Three quarks of masses 1, 3/2 and 8 with a Coulomb strength of 0.4

In the 3D continuum (ħ = 1), with no exchange symmetry imposed, H = p₁²/2 + p₂²/3 + p₃²/16 + Σ (rᵢⱼ − 0.4/rᵢⱼ). Bound the lowest energy E at zero total momentum.

Final and intermediate bounds are rounded outwards (lower ones down, upper ones up), with their coefficients rounded in the safe direction. Gaps come from the printed numbers.

1. Sharing the kinetic energy. Each of these momenta is conjugate to its pair's separation, and is squared using p₁ + p₂ + p₃ = 0:
k₁₂ = 0.58p₁ − 0.42p₂, k₁₂² = 0.58p₁² + 0.42p₂² − 0.2436p₃²
k₁₃ = 3p₁/4 − p₃/4, k₁₃² = 3p₁²/4 − 3p₂²/16 + p₃²/4
k₂₃ = 2p₂/3 − p₃/3, k₂₃² = −2p₁²/9 + 2p₂²/3 + p₃²/3
The kinetic energy is at least 0.504k₁₂² + 0.361k₁₃² + 0.284k₂₃², term by term:
p₁²: 0.58·0.504 + (3/4)·0.361 − (2/9)·0.284 ≤ 1/2
p₂²: 0.42·0.504 − (3/16)·0.361 + (2/3)·0.284 ≤ 1/3
p₃²: −0.2436·0.504 + (1/4)·0.361 + (1/3)·0.284 ≤ 1/16

2. The pairs. H is at least the sum of three pair Hamiltonians, each its ak² plus its potential. If φu > 0 and Q = r(h − ε)(φu)/φ ≥ 0, then h ≥ ε, by Barta's inequality. The polynomial u is the series solution of Q = 0, cut off and rounded down.
As 0.504 ≥ 1/1.99, pair 12 is at least h/1.99, with h = −∇² − 0.796/r + 1.99r.
ε = 2.72, φ = exp(−2.6r): Q = −ru″ − (2 − 5.2r)u′ + (4.404 − 9.48r + 1.99r²)u.
Then u = 1 + 2.20r + 1.94r² + 0.821r³ gives Q ≥ 0.004 + 0.0088r + 0.00176r² + 2.410r³ − 3.923r⁴ + 1.633r⁵ ≥ 0, as 3.923² ≤ 4·2.410·1.633.
As 0.361 ≥ 1/2.78, pair 13 is at least h/2.78, with h = −∇² − 1.112/r + 2.78r.
ε = 3.09, φ = exp(−3r): Q = −ru″ − (2 − 6r)u′ + (4.888 − 12.09r + 2.78r²)u.
Then u = 1 + 2.44r + 2.41r² + 1.16r³ gives Q ≥ 0.008 + 0.01672r + 0.06048r² + 4.196r³ − 7.325r⁴ + 3.224r⁵ ≥ 0, as 7.325² ≤ 4·4.196·3.224.
As 0.284 ≥ 1/3.53, pair 23 is at least h/3.53, with h = −∇² − 1.412/r + 3.53r.
ε = 3.30, φ = exp(−3.2r): Q = −ru″ − (2 − 6.4r)u′ + (4.988 − 13.54r + 3.53r²)u.
Then u = 1 + 2.49r + 2.46r² + 1.13r³ gives Q ≥ 0.008 + 0.05612r + 0.01388r² + 2.813r³ − 6.617r⁴ + 3.988r⁵ ≥ 0, as 6.617² ≤ 4·2.813·3.988.
So E ≥ 2.72/1.99 + 3.09/2.78 + 3.30/3.53 ≥ 3.413.

3. A Gaussian. Take ψ = exp(−(r₁₂² + 2r₁₃² + 3r₂₃²)/2), and read its coefficients as conductances, with Laplacian
L = [3, −1, −2; −1, 4, −3; −2, −3, 5].
With node 3 grounded, its inverse is [4, 1; 1, 3]/11.
The resistances Rᵢⱼ are 5 (12), 4 (13) and 3 (23), over 11. Each component of rᵢⱼ has the variance Rᵢⱼ/2, so ⟨r⟩ = 2√(R/π) and ⟨1/r⟩ = 2/√(πR), while ⟨pᵢ²⟩ = 3Lᵢᵢ/2. The kinetic energy is (3/4)(3 + 4/(3/2) + 5/8) = 151/32, Σ⟨1/r⟩ = 2√(11/π)·(1/√5 + 1/√4 + 1/√3) ≥ 5.7055, and Σ⟨r⟩ = 2(√5 + √4 + √3)/√(11π) ≤ 2.0305.

4. The upper bound. Stretching that state by t gives ⟨H⟩ ≤ 151/(32t²) + 2.0305t − 2.2822/t. At t = 1.45, E ≤ 3.615.

Result: 3.413 ≤ E ≤ 3.615. The gap is 9.0% of the trial state's kinetic energy, (151/32)/1.45² ≈ 2.24. Exact pair levels, which guided each ε, would give 3.522, and a basis of Gaussians gives 3.554 (both uncertified).

Second case. With no exchange symmetry imposed, H = p₁²/2 + p₂²/3 + p₃²/16 + Σ (rᵢⱼ − 0.6/rᵢⱼ).

1. Sharing the kinetic energy.
k₁₂ = 0.6p₁ − 0.4p₂, k₁₂² = 0.6p₁² + 0.4p₂² − 0.24p₃²
k₁₃ = 3p₁/4 − p₃/4, k₁₃² = 3p₁²/4 − 3p₂²/16 + p₃²/4
k₂₃ = 0.7p₂ − 0.3p₃, k₂₃² = −0.21p₁² + 0.7p₂² + 0.3p₃²
The kinetic energy is at least 0.485k₁₂² + 0.361k₁₃² + 0.295k₂₃², term by term:
p₁²: 0.6·0.485 + (3/4)·0.361 − 0.21·0.295 ≤ 1/2
p₂²: 0.4·0.485 − (3/16)·0.361 + 0.7·0.295 ≤ 1/3
p₃²: −0.24·0.485 + (1/4)·0.361 + 0.3·0.295 ≤ 1/16

2. The pairs.
As 0.485 ≥ 1/2.07, pair 12 is at least h/2.07, with h = −∇² − 1.242/r + 2.07r.
ε = 2.25, φ = exp(−2.7r): Q = −ru″ − (2 − 5.4r)u′ + (4.158 − 9.54r + 2.07r²)u.
Then u = 1 + 2.079r + 1.721r² + 0.6649r³ gives Q ≥ 0.005082r + 0.000258r² + 1.4212r³ − 2.7807r⁴ + 1.3763r⁵ ≥ 0, as 2.7807² ≤ 4·1.4212·1.3763.
As 0.361 ≥ 1/2.78, pair 13 is at least h/2.78, with h = −∇² − 1.668/r + 2.78r.
ε = 2.29, φ = exp(−3.1r): Q = −ru″ − (2 − 6.2r)u′ + (4.532 − 11.9r + 2.78r²)u.
Then u = 1 + 2.266r + 2.069r² + 0.9039r³ gives Q ≥ 0.004712r + 0.000108r² + 2.5873r³ − 5.0046r⁴ + 2.5128r⁵ ≥ 0, as 5.0046² ≤ 4·2.5873·2.5128.
As 0.295 ≥ 1/3.39, pair 23 is at least h/3.39, with h = −∇² − 2.034/r + 3.39r.
ε = 2.12, φ = exp(−2.9r): Q = −ru″ − (2 − 5.8r)u′ + (3.766 − 10.53r + 3.39r²)u.
Then u = 1 + 1.883r + 1.247r² gives Q ≥ 0.000778r + 2.7234r² − 6.7476r³ + 4.2273r⁴ ≥ 0, as 6.7476² ≤ 4·2.7234·4.2273.
So E ≥ 2.25/2.07 + 2.29/2.78 + 2.12/3.39 ≥ 2.536.

3. A Gaussian. As in the last case.

4. The upper bound. Stretching that state by t gives ⟨H⟩ ≤ 151/(32t²) + 2.0305t − 3.4233/t. At t = 1.34, E ≤ 2.795.

Result: 2.536 ≤ E ≤ 2.795. The gap is 9.8% of the trial state's kinetic energy, (151/32)/1.34² ≈ 2.63. Exact pair levels would give 2.638, and a basis of Gaussians gives 2.690 (both uncertified).